One proton and three neutrons in the 0f7/2 shell with a Gaussian force: bounds on the lowest I = 8, T = 1 level

One proton and three neutrons occupy one j = 7/2 orbit, a finite basis of 16 states, as in the simplest model of ⁴⁴Sc on a ⁴⁰Ca core. In MeV,
H = −2 n₀ − 0.86 n₁ − 1.14 n₂ − 1.54 n₃ − 0.11 n₄ − 2.29 n₅ + 0.96 n₆ − 4.69 n₇,
where n_J counts the pairs of angular momentum J = 0, …, 7 (isospin 1 for even J, 0 for odd). The pair energies come, scaled and rounded, from an attraction ∝ exp(−r²/μ²) in even partial waves, and a repulsion half as strong in odd ones, with μ = 2 in units of the oscillator length. Bound E, the lowest of the two levels with total spin I = 8 and isospin T = 1.

Bounds are rounded outwards (lower ones down, upper ones up). Gaps and percentages come from the printed numbers.

⟨H⟩ depends only on the mean n_J ≥ 0, so minimizing it under any conditions that every state obeys bounds E from below. There are 4·3/2 = 6 pairs, so E ≥ 6·(−4.69) = −28.14. Written as a sum over pairs, T² fixes Y = n₀ + n₂ + n₄ + n₆ at T(T + 1)/2 + 3·4·2/8 = 4. Likewise I² fixes X = 2 n₁ + 6 n₂ + 12 n₃ + 20 n₄ + 30 n₅ + 42 n₆ + 56 n₇ at I(I + 1) + 4·2·j(j + 1) = 72 + 126 = 198. These sum rules give −11.32, at n₀ = 41/21, n₆ = 43/21 and n₇ = 2.

The square of the rank-k multipole operator (k = 2, …, 7) can't be negative. Recoupled into pairs, it is G_k = 4 + 2 Σ R_k(J) n_J ≥ 0, with R_k(J) = −8(−1)^J{7/2 7/2 J; 7/2 7/2 k} (a 6j symbol). The isovector one (k ≥ 1) is G′_k = 12 + 2 (Σ_(J even) − 3 Σ_(J odd)) R_k(J) n_J ≥ 0. The SO(5) quasi-spin Casimir gives n₀ = [(4 − v)(18 − v)/4 + t(t + 1) − 2]/8 at seniority v and reduced isospin t. State counting allows (v, t) = (4, 1), so n₀ = 0.

Of these 14 inequalities the minimum violates three. Each step imposes the violated one that raises the bound most.
1. Imposing n₀ ≤ 0 gives E ≥ −10.33, at n₂ = 41/18, n₆ = 31/18 and n₇ = 2. In its place, G₃ (which was −1.2) would give −11.09 and G₅ (which was −0.35) would give −11.27.
Now all 14 hold. The linear program's multipliers give a certificate, in which no term after the first is negative in this sector. Using Σ n_J = 6,
H = −3097/300 + (349/50) n₁ + (343/60) n₃ + (16/75) n₄ + (47/12) n₅ + (51/100) (−n₀) + (97/15) (Y − 4) + (7/120) (X − 198) ≥ −3097/300.
Leaving out one group at a time, the linear program falls to −11.08 without seniority, and can spare the G′_k, the even-rank G_k or the odd-rank G_k.

Trial states in this sector bound E from above. One of greatest G₂, with n_J ≈ 0, 0, 1.03, 0.47, 0.96, 0.13, 2.02, 1.40, gives E ≤ −6.92. The best I = 8, T = 1 vector in 7 determinants (5 ms), with n_J ≈ 0, 0, 0.67, 0.37, 1.71, 0.15, 1.61, 1.49, gives E ≤ −7.27. The best vector's excess of 3.06 MeV over −10.33 comes from the certificate's terms (multiplier times value in the unrounded state), led by (343/60)·0.368 for n₃ (69%), (47/12)·0.146 for n₅ (19%) and (16/75)·1.71 for n₄ (12%).

For O of the form a†a†a† (T1) or a†a†a (T2), the three-body terms of O†O + OO† ≥ 0 cancel, which leaves 37 matrix conditions on the n_J, of size ≤ 8. Step 1 violates four, above all T2 at rank 7/2 and isospin 1/2. That one implies −30 n₀ + 282 n₁ − 22 n₂ + 156 n₃ + 27 n₄ + 51 n₅ + 48 n₆ − 41 n₇ ≥ 0, where step 1 has −49, and this cut alone gives −9.84. With all 37, a minimum (uncertified) has n_J ≈ 0, 0.01, 1.70, 0.12, 0.68, 0.01, 1.62, 1.87.
conditions | E ≥ | gap | time
sum rules | −11.32 | 72% | <1 ms
linear program | −10.33 | 54% | 1 ms
+ T1 | −10.33 | 54% | 20 ms
+ T2 | −9.41 | 38% | 70 ms
Gaps to the upper bound are shares of the 5.65 MeV spread of the pair energies. So −9.41 ≤ E ≤ −7.27 MeV, with the lower bound from the T2 row, whose own certificate isn't printed.

Nearby spins have these numbers of levels, two lower bounds and upper bound.
I | levels | linear program | + T1, T2 | E ≤
4 | 4 | −12.26 | −10.88 | −8.27
5 | 5 | −11.87 | −10.66 | −8.05
6 | 4 | −11.68 | −10.38 | −8.85
7 | 4 | −11.19 | −10.06 | −8.41
8 | 2 | −10.33 | −9.41 | −7.27
9 | 2 | −9.28 | −8.88 | −6.95
10 | 1 | −8.11 | −8.04 | −5.14
11 | 1 | −6.83 | −6.45 | −5.62
The lowest T = 1 level lies at or below −8.85. Run on all 11 possible spins, listed or not, the linear program leaves I ≤ 9 for it, the least bound among the rest being −8.11 at I = 10. Adding T1 and T2 excludes no more.